The hyperfine ground state of an organic radical with 16 nuclei

A spin 1/2, S₁, has H = Σ A S₁·I (model values, MHz) with 1 × ¹⁴N (I = 1, A = 60), 2 × ²H (I = 1, A = 24), 9 × ¹⁹F (I = 1/2, A = 12), 2 × ¹⁹F (I = 1/2, A = 5) and 2 × ¹H (I = 1/2, A = −1). Bound the lowest energy E₀.

Bounds are rounded outwards (lower ones down, upper ones up), term by term in the sums for δ and for the coupled state. Errors come from the printed bounds.

E₀ is at least the sum of the minima of H's parts, and for spins a ≤ b a dot product lies between −a(b+1) and ab. Nucleus by nucleus, E₀ ≥ −60×(1/2)×(1 + 1) − 2×24×(1/2)×(1 + 1) − 9×12×(1/2)×(1/2 + 1) − 2×5×(1/2)×(1/2 + 1) − 2×1×(1/2)×(1/2) = −197.

Call the groups' total spins S₂ to S₆. A star of bonds has no sign problem, so by Perron–Frobenius the ground state has each at its largest size, K = 1 for S₂, 2×1 = 2 for S₃, 9×1/2 = 9/2 for S₄, 2×1/2 = 1 for S₅ and 2×1/2 = 1 for S₆. Lieb–Mattis gives its total spin, S = |1 + 2 + 9/2 + 1 − 1 − 1/2| = 7. The collinear state gives E₀ ≤ −(1/2)×(60×1 + 24×2 + 12×9/2 + 5×1 + 1×1) = −84, and group by group E₀ ≥ −60×(1/2)×(1 + 1) − 24×(1/2)×(2 + 1) − 12×(1/2)×(9/2 + 1) − 5×(1/2)×(1 + 1) − 1×(1/2)×1 = −134.5.

Slice the couplings into nested layers, each with one coupling to a sum of spins S(…):
  36 S₁·S₂ ≥ −36×(1/2)×(1 + 1) = −36
  12 S₁·S(2,3) ≥ −12×(1/2)×(3 + 1) = −24
  7 S₁·S(2,3,4) ≥ −7×(1/2)×(15/2 + 1) = −29.75
  5 S₁·S(2,3,4,5) ≥ −5×(1/2)×(17/2 + 1) = −23.75
  −S₁·S₆ ≥ −1×(1/2)×1 = −0.5
So E₀ ≥ −114.

The negative couplings give at least −0.5, and the positive ones can be treated better. For spin 1/2 and A > 0 the ground state has every group up and the central spin down, mixed with single flip-flops. Its energy is −ΣAK/2 − δ, where the secular equation reads δ = Σ A²K/(2ΣAK + 2δ − A). Here 2ΣAK = 334 and A²K = 60²×1 = 3600, 24²×2 = 1152, 12²×9/2 = 648, 5²×1 = 25. The right side falls with δ, so upper and lower bounds alternate, starting from half the largest A:
  δ ≤ 30 gives δ ≥ 3600/334 + 1152/370 + 648/382 + 25/389 ≥ 10.77 + 3.11 + 1.69 + 0.06 = 15.63
  δ ≥ 15.63 gives δ ≤ 3600/305.26 + 1152/341.26 + 648/353.26 + 25/360.26 ≤ 11.8 + 3.38 + 1.84 + 0.07 = 17.09
  δ ≤ 17.09 gives δ ≥ 3600/308.18 + 1152/344.18 + 648/356.18 + 25/363.18 ≥ 11.681 + 3.347 + 1.819 + 0.068 = 16.915
  δ ≥ 16.915 gives δ ≤ 3600/307.83 + 1152/343.83 + 648/355.83 + 25/362.83 ≤ 11.695 + 3.351 + 1.822 + 0.069 = 16.937
So E₀ ≥ −0.5 − (334/4 + 16.937) = −100.937.

From above, couple spins of sizes a and b to c (a ⊗ b → c), step by step. In a coupled state Sᵢ acts as gᵢS(X) (projection theorem), with g = 1 at first. Joining X to Y adds the energy G times the product S(X)·S(Y), where G = Σ A gᵢgⱼ over the bonds between them:
  Align S(3,4) to 13/2: g = 4/13 for spin 2 and 9/13 for spin 9/2.
  S(3,4) with S₆, 13/2 ⊗ 1 → 11/2: product (35.75 − 48.75 − 2)/2 = −7.5, G = 0, energy 0; g scales by (48.75 − 7.5)/35.75 = 15/13 and −2/13.
  S₂ with S(3,4,6), 1 ⊗ 11/2 → 13/2: product (48.75 − 2 − 35.75)/2 = 5.5, G = 0, energy 0; g scales by (2 + 5.5)/48.75 = 2/13 and 11/13.
  S₁ with S(2,3,4,6), 1/2 ⊗ 13/2 → 6: product (42 − 0.75 − 48.75)/2 = −3.75, G = 60×(2/13) + 24×(660/2197) + 12×(1485/2197) − 1×(−22/169) > 24.68183, energy < −92.5568; g scales by (0.75 − 3.75)/42 = −1/14 and 15/14.
  S(1,2,3,4,6) with S₅, 6 ⊗ 1 → 7: product (56 − 42 − 2)/2 = 6, G = 5×(−1/14) = −5/14, energy −15/7.
So E₀ ≤ −92.5568 − 15/7 < −94.699, with S = 7.

Diagonalizing 47 states certifies −100.890 ≤ E₀ ≤ −100.889 MHz. Measured from the upper end, and relative to the 16.889 that it gains below the collinear state, the errors are 569% for nuclei, 199% for groups, 78% for layers, 0.28% for δ and 37% for the coupled state. At total Sᶻ = 7, ⟨Sᶻ⟩ ≈ −0.398 for S₁, 0.916 for S₂, 1.949 for S₃, 4.421 for S₄, 0.987 for S₅ and −0.875 for S₆.